The best shape of cluster for the spinless t–V model on the rectangular lattice at n = 1/2

Spinless fermions move on an infinite two-dimensional lattice. The bond vectors, in the lattice basis, are of two types:
  α (chains): (1,0), with t = 1, V = −1
  β (between chains): (0,1), with t = 0.7, V = −0.7
Each site has four bonds.

  H = Σ_bonds [−t T_ij + V q_i q_j],

with T_ij = c†_i c_j + h.c. and q_i = n_i − ½. There are n = 1/2 fermions per site, and e is the ground-state energy per site.

Which of these clusters of six sites gives the highest lower bound on e? Sites are named by position, so 10 is the site at (1,0).
  (a) 00 01 02 03 04 10
  (b) 01 02 03 04 10 11
  (c) 02 03 10 11 12 21
  (d) 02 10 11 12 13 22
  (e) 00 01 10 20 30 31
  (f) 01 10 11 12 21 31
  (g) 01 10 11 20 21 31
  (h) 00 01 02 10 11 12
  (i) 00 01 10 11 20 21

Bounds are rounded outwards (lower ones down, upper ones up), and a tiny safety margin can shift even round values. Gaps come from the printed numbers.

Averaging a ground state over the lattice's symmetries keeps its energy and gives equivalent terms equal means. So if a cluster operator h has the same total coefficient, for each type of term, as one cell of H, then e = ⟨h⟩, which is at least the lowest level λ of h over all sectors of particle number. Particle–hole symmetry makes a chemical potential unnecessary. A cluster's means refer to the lowest state of h, or to a mixture if there are several. A cell has one α bond and one β bond, so with the sites numbered as listed, equal weights are:
cluster | bonds | shape | weight of a bond (α, β) | of a site
(a) | α 16, β 12 23 34 45 | path | 1, 1/4 | 1/6
(b) | α 16, β 12 23 34 56 | path | 1, 1/4 | 1/6
(c) | α 15 46, β 12 34 45 | tree | 1/2, 1/3 | 1/6
(d) | α 14 46, β 23 34 45 | tree | 1/2, 1/3 | 1/6
(e) | α 13 34 45, β 12 56 | path | 1/3, 1/2 | 1/6
(f) | α 13 35 56, β 23 34 | tree | 1/3, 1/2 | 1/6
(g) | α 13 24 35 56, β 23 45 | 4-ring, two dangling sites | 1/4, 1/2 | 1/6
(h) | α 14 25 36, β 12 23 45 56 | two 4-rings | 1/3, 1/4 | 1/6
(i) | α 13 24 35 46, β 12 34 56 | two 4-rings | 1/4, 1/3 | 1/6

Upper bounds come from trial states. Uncorrelated sites, filled at random, have energy 0. A Hartree–Fock state with about equal densities on all sites gives e ≤ −0.6342. Separate strips holding 7/8 of the bonds, in matrix-product states of bond dimension 120, give e ≤ −0.6242. A gap is the distance from a lower bound to −0.6342, relative to the energy 0.6342 gained over the uncorrelated sites.

N lists the particle numbers in one optimal mixture, with uncertified probabilities.
cluster | equal weights | optimized weights | gap | N | seconds
(a) | −1.0923 | −1.0132 | 60% | 2 (0.10), 3 (0.80), 4 (0.10) | <0.1
(b) | −1.0366 | −0.9963 | 57% | 2 (0.16), 3 (0.68), 4 (0.16) | <0.1
(c) | −0.9397 | −0.9199 | 45% | 1 (0.01), 2 (0.41), 3 (0.16), 4 (0.41), 5 (0.01) | <0.1
(d) | −0.8643 | −0.7983 | 26% | 1 (0.26), 2 (0.24), 4 (0.24), 5 (0.26) | <0.1
(e) | −0.9907 | −0.9861 | 55% | 3 | <0.1
(f) | −0.8569 | −0.7907 | 25% | 1 (0.20), 2 (0.30), 4 (0.30), 5 (0.20) | <0.1
(g) | −0.8561 | −0.7938 | 25% | 1 (0.11), 3 (0.78), 5 (0.11) | <0.1
(h) | −0.8334 | −0.8193 | 29% | 2 (0.499), 4 (0.499), others (0.002) | <0.1
(i) | −0.8158 | −0.7920 | 25% | 3 | <0.1

Cluster (f) is best after optimization, while with equal weights (i) is best. More bonds do not settle it: (h) has 7, against 5 in (f). Reweighting helps (a) most, by 0.0791.

The weights of (a) round to
  h = −T_16 − 0.6 T_12 − 0.1 T_23 − q_1 q_6 − 0.49 q_1 q_2 − 0.23 q_2 q_3 + 0.02 q_3 q_4.
With 0, 1, 2, … fermions the lowest levels are about −0.43, −1.001, −1.014, −1.014, −1.014, −1.001, −0.43. The proved minimum gives e ≥ −1.0140. A separate certificate, not shown, has less rounded coefficients, and its own minimum over all particle numbers gives −1.0132.

The weights of (i) round to
  h = −(T_13 + T_24 + T_35 + T_46)/4 − 0.29(T_12 + T_56)/2 − 0.41 T_34 − (q_1 q_3 + q_2 q_4 + q_3 q_5 + q_4 q_6)/4 − 0.12(q_1 q_2 + q_5 q_6)/2 − 0.58 q_3 q_4.
The levels are about −0.43, −0.71, −0.767, −0.792, −0.767, −0.71, −0.43. The proved minimum gives e ≥ −0.7920.

For (f), h is the sum over rows of the coefficient times the average of the operators.
operators | equal share | mean at equal shares (uncertified) | optimized coefficient, rounded
T_ij on α bonds, total −1:
  T_13 | 1/3 | 0.50 | −0.36
  T_35 | 1/3 | 0.39 | −0.51
  T_56 | 1/3 | 0.91 | −0.13
q_i q_j on α bonds, total −1:
  q_1 q_3 | 1/3 | −0.02 | −0.18
  q_3 q_5 | 1/3 | −0.02 | −0.55
  q_5 q_6 | 1/3 | −0.21 | −0.27
The terms that leave no choice add −0.7(T_23 + T_34)/2 − 0.7(q_2 q_3 + q_3 q_4)/2.
The levels are about −0.43, −0.793, −0.789, −0.773, −0.789, −0.793, −0.43. The proved minimum gives e ≥ −0.7932. A separate certificate with less rounded coefficients gives −0.7907. Equal weights let ⟨T_56⟩ exceed ⟨T_35⟩ by 0.52, and the optimum brings both to about 0.52.

The gap 0.1565 of (f) splits among the terms of H by the difference of their uncertified means:
term | coefficient per site | mean in the bound | in the best trial state | part of the gap
T_ij on α bonds | −1 | 0.516 | 0.513 | 0.003
T_ij on β bonds | −0.7 | 0.435 | 0.288 | 0.103
q_i q_j on α bonds | −1 | −0.030 | −0.066 | 0.036
q_i q_j on β bonds | −0.7 | 0.0004 | −0.021 | 0.015

Two shapes can share H, each adding its own λ. Pairing (f) with (i) gives −0.7832 and with (h) −0.7888, and pairing it with (a), (b), (c), (d), (e) or (g) gains nothing at this precision.

Result: −0.7832 ≤ e ≤ −0.6342, a gap of 23%. The lower bound comes from pairing (f) with (i), by a separate certificate that is not shown.

With V tripled, the optimized bounds become (a) −1.2751, (b) −1.2751, (c) −1.2751, (d) −1.2751, (e) −1.2751, (f) −1.2751, (g) −1.2751, (h) −1.2751 and (i) −1.2751, so now (a), (b), (c), (d), (e), (f), (g), (h) and (i) tie for best.